Weighted clusters for the spin-1/2 Heisenberg model on the ruby lattice with centred hexagons, J = (1, 1, 1)

Spins 1/2 sit on the infinite ruby lattice with centred hexagons. Its 2D cell has seven sites (A, B1 to B6), and B5(0,1) is B5 shifted by (0,1) cells. Each cell's 18 bonds form three symmetry classes:
class 1, J₁ = 1: B1–B2, B1–B3, B2–B3, B4–B5, B4–B6, B5–B6 (making triangles)
class 2, J₂ = 1: B1–B4, B1–B5(0,1), B2–B4(1,0), B2–B6(0,1), B3–B5(1,0), B3–B6 (making hexagons)
class 3, J₃ = 1: A–B1, A–B2(−1,0), A–B3(−1,1), A–B4, A–B5(0,1), A–B6(−1,1) (spokes, making six-arm stars)
H = Σ J Sᵢ·Sⱼ counts each bond once, with ħ = 1. Bound the ground-state energy per site, e.

Bounds are rounded outwards (lower ones down, upper ones up). Unless stated otherwise, gaps and percentages come from the printed numbers.

Let c₁, c₂, c₃ be the means of ⟨S·S⟩ over each class. Then e = (6/7)c₁ + (6/7)c₂ + (6/7)c₃. Adding angular momenta shows 2c₂ ≥ −1 on a two-arm star (B1, B4, B5(0,1)), c₂ + 2c₃ ≥ −3/4 on a triangle (A, B1, B4) and 3c₁ ≥ −3/4 on a triangle (B1, B2, B3). Multiplying by 3/14, 3/7 and 2/7 and summing gives e ≥ −0.7500.

Any state bounds e from above. These repeat a unit along the given cell vectors, perhaps with commuting or disjoint gates on top, so that interval arithmetic can evaluate them on the infinite lattice.
optimized unit | repeated by | e ≤
21 unentangled spins | (1,1) (1,−2) | −0.3482
21 spins with 54 commuting gates exp(−iθSᶻSᶻ), one a bond, in local axes | (1,1) (1,−2) | −0.4798
two 14-site clusters | (2,−2) (1,1) | −0.4781
one 14-site and one 7-site cluster joined by three 4-site and three 3-site gates | (1,1) (1,−2) | −0.5113

For Anderson's cluster bound, spread one cell's total couplings, 6 for c₁, 6 for c₂ and 6 for c₃, over the matching terms in a cluster, to make an operator W. Averaged over its symmetry copies, ⟨W⟩ = 7e in the ground state, so e ≥ λ/7 for its lowest eigenvalue λ. The weights can be tuned, and other terms added with weights that cancel over equivalent places, since neither changes that average. These are six of 48 clusters tried with tuned weights, each the best trade-off of bound and simplicity in its size range, except IV, picked as a weaker contrast:
I, A with four of its six neighbours and two further sites: A, B1, B4, B5(0,1), B6(−1,1), B2, B3
II, a triangle with six of its eight neighbours: A, B1, B4, B2(−1,0), B5(0,1), B3, B6, B2, B5
III, a triangle with its eight neighbours: A, B1, B4, B2(−1,0), B5(0,1), B3(−1,1), B6(−1,1), B3, B6, B2, B5
IV, a class-1 triangle with its nine neighbours: B1, B2, B3, A, A(1,0), A(1,−1), B4, B6, B4(1,0), B5(1,0), B5(0,1), B6(0,1)
V, A with its six neighbours and six further sites: A, B1, B4, B5(0,1), B6(−1,1), B2(−1,0), B3(−1,1), B2, B3, B6, B6(0,1), B5, B4(0,1)
VI, a square with its eight neighbours and four further sites: B1, B3, B6, B4, B2, B5, A, A(1,−1), B2(−1,0), B2(0,−1), B5(1,0), B5(0,1), B1(1,−1), B3(−1,1), B4(1,−1), B6(−1,1)

The table has certified lower bounds on e, with the number of free weights in brackets. The gap is from a row's best bound to the best trial state's energy, relative to that energy's magnitude, 0.5113.
cluster | sites | bonds by class | equal weights | tuned weights | added pair terms | added four-site terms | gap | seconds
I | 7 | 3+2+4 | −0.8572 | −0.6000 (3) | −0.5941 (4) | −0.5925 (5) | 16% | <0.1
II | 9 | 6+4+4 | −0.7011 | −0.5926 (5) | −0.5918 (9) | −0.5861 (39) | 15% | 0.2
III | 11 | 6+7+6 | −0.6401 | −0.5853 (8) | −0.5824 (18) | not run | 14% | 0.3
IV | 12 | 6+6+9 | −0.7491 | −0.5938 (2) | −0.5885 (3) | −0.5857 (13) | 15% | 0.5
V | 13 | 9+8+6 | −0.6401 | −0.5772 (10) | −0.5737 (28) | not run | 12% | 2
VI | 16 | 6+12+12 | −0.6193 | −0.5746 (6) | −0.5696 (15) | not run | 11% | 19
On VI, tuned weights close 41% of the gap from −0.6193 and added pair terms 4.6%. The 11 sites of III beat the 12 of IV by 0.0033.

Number the sites of V from 1 to 13. Each row's terms share its weight evenly.
for | terms | equal weight | mean in a ground state of that W | tuned weight
c₁ | 2–8, 2–9 | 4/3 | −0.179 | 1.886
c₁ | 3–10, 4–11 | 4/3 | −0.123 | 1.487
c₁ | 3–12, 4–13 | 4/3 | −0.356 | 1.492
c₁ | 8–9 | 2/3 | −0.112 | 0.483
c₁ | 10–12, 11–13 | 4/3 | −0.139 | 0.652
c₂ | 2–3, 2–4 | 1.5 | −0.280 | 3.767
c₂ | 3–6, 4–7 | 1.5 | −0.262 | 1.88
c₂ | 5–6, 5–7 | 1.5 | −0.422 | 0.348
c₂ | 8–11, 9–10 | 1.5 | −0.630 | 0.005
c₃ | 1–2 | 1 | −0.262 | 1.815
c₃ | 1–3, 1–4 | 2 | −0.070 | 2.893
c₃ | 1–5 | 1 | 0.031 | 0.223
c₃ | 1–6, 1–7 | 2 | −0.290 | 1.069
Equal weights let c₂ be −0.630 on 8–11 but −0.262 on the equivalent 3–6. Tuning gives these two terms the weights 0.0025 and 0.94, and both means become −0.330 in a mixture of the tuned W's lowest states. For total Sᶻ = 1/2, 3/2, 5/2, 7/2, 9/2, W's lowest levels are −4.0407, −4.0407, −3.9255, −3.5978, −2.8508, and no other sector goes below the least of them. With these rounded weights, interval Cholesky factorization proves W ≥ −4.0407, so e ≥ −0.5773. The table's −0.5772 comes from a separate certificate, with the weights tuned to seven decimals.

That optimum still tells apart operators that the lattice makes equivalent. Added terms equalize the sets (a), (b) and (c) in turn, each the best of up to four tried, using eight of the 18 further free weights.
set | added terms | mean just before its turn | weight
(a) | S·S on 2–12, 2–13 | 0.047 | −0.072
(a) | S·S on 3–8, 4–9 | 0.091 | 0.167
(a) | S·S on 6–10, 7–11 | 0.127 | −0.013
(a) | S·S on 8–10, 9–11 | 0.014 | −0.043
(a) | S·S on 8–13, 9–12 | 0.061 | −0.039
(b) | S·S on 3–11, 4–10 | −0.081 | 0.254
(b) | S·S on 5–12, 5–13 | −0.156 | −0.093
(b) | S·S on 6–9, 7–8 | −0.142 | −0.161
(c) | S·S on 3–13, 4–12 | −0.076 | 0.189
(c) | S·S on 5–10, 5–11 | −0.171 | −0.079
(c) | S·S on 6–8, 7–9 | −0.137 | −0.11
The 13 earlier weights are now 1.805, 1.551, 1.565, 0.387, 0.692, 3.76, 1.951, 0.256, 0.033, 1.833, 2.992, 0.171, 1.004. With this rounding, W ≥ −4.0214, so e ≥ −0.5745, a gain of 0.0028. With unrounded weights, the three steps bring 20%, 38% and 42% of the gain. The table's −0.5737 comes from a separate certificate, with all 28 free weights tuned to seven decimals.

The best lower bound is the table's entry for VI with added pair terms, whose certificate isn't printed. So −0.5696 ≤ e ≤ −0.5113, which is 0.1631 to 0.2214 below the unentangled state's −0.3482. Diagonalizing 14 sites with periods (1,0) (1,−2) gives an uncertified −0.5293.
uncertified mean | optimum of cluster VI | best trial state | difference × coefficient in e
c₁ | −0.1962 | −0.1603 | 0.0308
c₂ | −0.3182 | −0.3160 | 0.0019
c₃ | −0.1501 | −0.1202 | 0.0256
The last column adds up to 0.0583, which is cluster VI's gap.

Retuning cluster V, without added terms, at other values of J₃ gives these bounds, beside its uncertified means:
J₃ | e ≥ | c₁ | c₂ | c₃
0.25 | −0.5229 | −0.19 | −0.41 | −0.02
0.5 | −0.5313 | −0.20 | −0.39 | −0.06
0.75 | −0.5498 | −0.20 | −0.36 | −0.11
1.25 | −0.6105 | −0.20 | −0.30 | −0.16
1.5 | −0.6469 | −0.21 | −0.29 | −0.18
2 | −0.7253 | −0.21 | −0.25 | −0.19
Used as a trial state at another J₃, the original ground state has energy e + ((6/7)c₃)(J₃ − 1), which can't be below that row's bound. Since e ≤ −0.5113, J₃ = 2 gives c₃ ≥ (−0.7253 + 0.5113)/(6/7) ≥ −0.250 and J₃ = 0.25 gives c₃ ≤ (−0.5229 + 0.5113)/(−9/14) ≤ 0.019.